Sum-rule bounds on the polarizability of iminoborane

Iminoborane, HBNH, is linear, in the order H–B–N–H′ along z. It has B–H = 1.18 Å, B–N = 1.24 Å and N–H′ = 1.00 Å. Ĥ is the Coulomb Hamiltonian of 10 electrons (4 more are frozen) in 10 orbitals: 3σ² 4σ² 5σ² 1π⁴ of Hartree–Fock (RHF) in aug-cc-pVDZ, and the 5 virtual combinations spanning their coupled response to an electric field along z. Its rounded integrals define a finite-basis problem, not the continuum one. Energies are in Eh, with totals counted from E(RHF) = −80.307 Eh. The Fock levels are 3σ −1.113 (62% on N), 4σ −0.736 (58% on N), 5σ −0.613, 1π −0.427 (73% on N), v₁ 0.176, v₂ 0.241, v₃ 0.311 and v₄ 0.654. Percentages are uncertified weights of orbitals on atoms and, below, of vectors in excitations i → a of the RHF determinant (only the largest are listed).

ψ is the lowest of 5180 ¹A₁ states (in C₂v). An excited state n, at ω above it, has strength s = |⟨n|Z|ψ⟩|², where Z sums the electrons' coordinates. Bound α_zz = 2Σs/ω in atomic units, from the sums m_k = Σsωᵏ, which are expectation values in ψ, and a sharp floor under ω. Bounds are rounded outwards. Widths are taken from the printed bounds; other table entries, intermediate steps and diagnostics use unrounded values.

Z takes ψ into 5179 excited ¹A₁ states, as 49% 1π → v₁, 25% 5σ → v₂ and 13% 4σ → v₃. The lowest (95% 1π → v₁) has ω ≥ Δ = 0.298. Both ψ and Δ come from an untimed diagonalization, and are then verified. The sums are m₀ = 7.27302, m₁ = 3.86157, m₂ = 2.30905 and m₃ = 1.66884. Putting every ω at Δ gives Unsöld's α_zz ≤ 2m₀/Δ = 14.546/0.298 ≈ 48.9. The mean is a₁ = m₁/m₀ = 0.53094, so by convexity α_zz ≥ 14.546/0.53094 ≈ 27.3. With the variance b₁² = m₂/m₀ − a₁² ≈ 0.03558, the worst case is a 2×2 matrix with elements a₁, b₁ and a* that has one level at Δ. That needs a* = 0.298 + 0.03558/(0.53094 − 0.298) ≈ 0.4507, so α_zz ≤ 14.546/(0.53094 − 0.03558/0.4507) ≈ 32.2. From m₃ the true element is a₂ ≈ 1.180, and 14.546/(0.53094 − 0.03558/1.180) ≈ 29.0 is a lower bound again. In general the sums through m_2k fix k Lanczos steps, and α_zz = 2m₀/(a₁ − b₁²/(a₂ − b₂²/…)). As the derivatives of 1/ω alternate in sign, this is too low when cut off after a_k (Gauss), and too high when closed by the a* that puts a pole at Δ (Radau):
k | a_k | b_k | a* | α_zz ≥ | ≤ | width/middle
1 | 0.5309 | 0.1886 | 0.4507 | 27.3 | 32.2 | 16%
2 | 1.180 | 0.6177 | 0.8208 | 29.0 | 30.3 | 4.4%
3 | 1.931 | 0.8753 | 0.9880 | 29.40 | 29.75 | 1.2%
4 | 2.326 | 1.149 | 1.285 | 29.49 | 29.62 | 0.44%
5 | 3.004 | 1.321 | 1.313 | 29.523 | 29.564 | 0.14%
6 | 3.496 | 1.647 | 1.540 | 29.531 | 29.547 | 0.054%
7 | 3.988 | 1.869 | 1.725 | 29.5340 | 29.5397 | 0.019%

The 7 steps take 150 ms. At k = 2, Gauss puts the rounded strengths 6.781 at 0.480 and 0.492 at 1.231, and Radau 1.563 at 0.298, 5.581 at 0.570 and 0.129 at 1.664. The uncertified spectrum's main lines are 3.87 at 0.414 (90% 1π → v₁), 2.01 at 0.557 (88% 5σ → v₂) and 0.423 at 0.674 (79% 4σ → v₂). Radau's pole at Δ gives 35% of its bound, but that level is dark. The upper side has 59% of the unrounded slack. The oscillator strengths sum to 2m₁ = 7.72, against 10 active electrons.

For comparison, coupled Hartree–Fock with all electrons and all of aug-cc-pVDZ gives α_zz = 28.8 (uncertified). At a frequency ν < 0.298, 2/ω becomes 1/(ω − ν) + 1/(ω + ν). At k = 7, the ν² coefficient of α_zz lies in [139.05, 139.81], and α_zz(ν) in:
ν | k = 1 | k = 2 | k = 7
0.089 | [28.1, 34.3] | [30.0, 31.8] | [30.682, 30.697]
0.18 | [30.9, 44.3] | [33.6, 38.5] | [34.960, 35.052]
0.27 | [36.9, 123.2] | [42.1, 84.0] | [46.0, 48.4]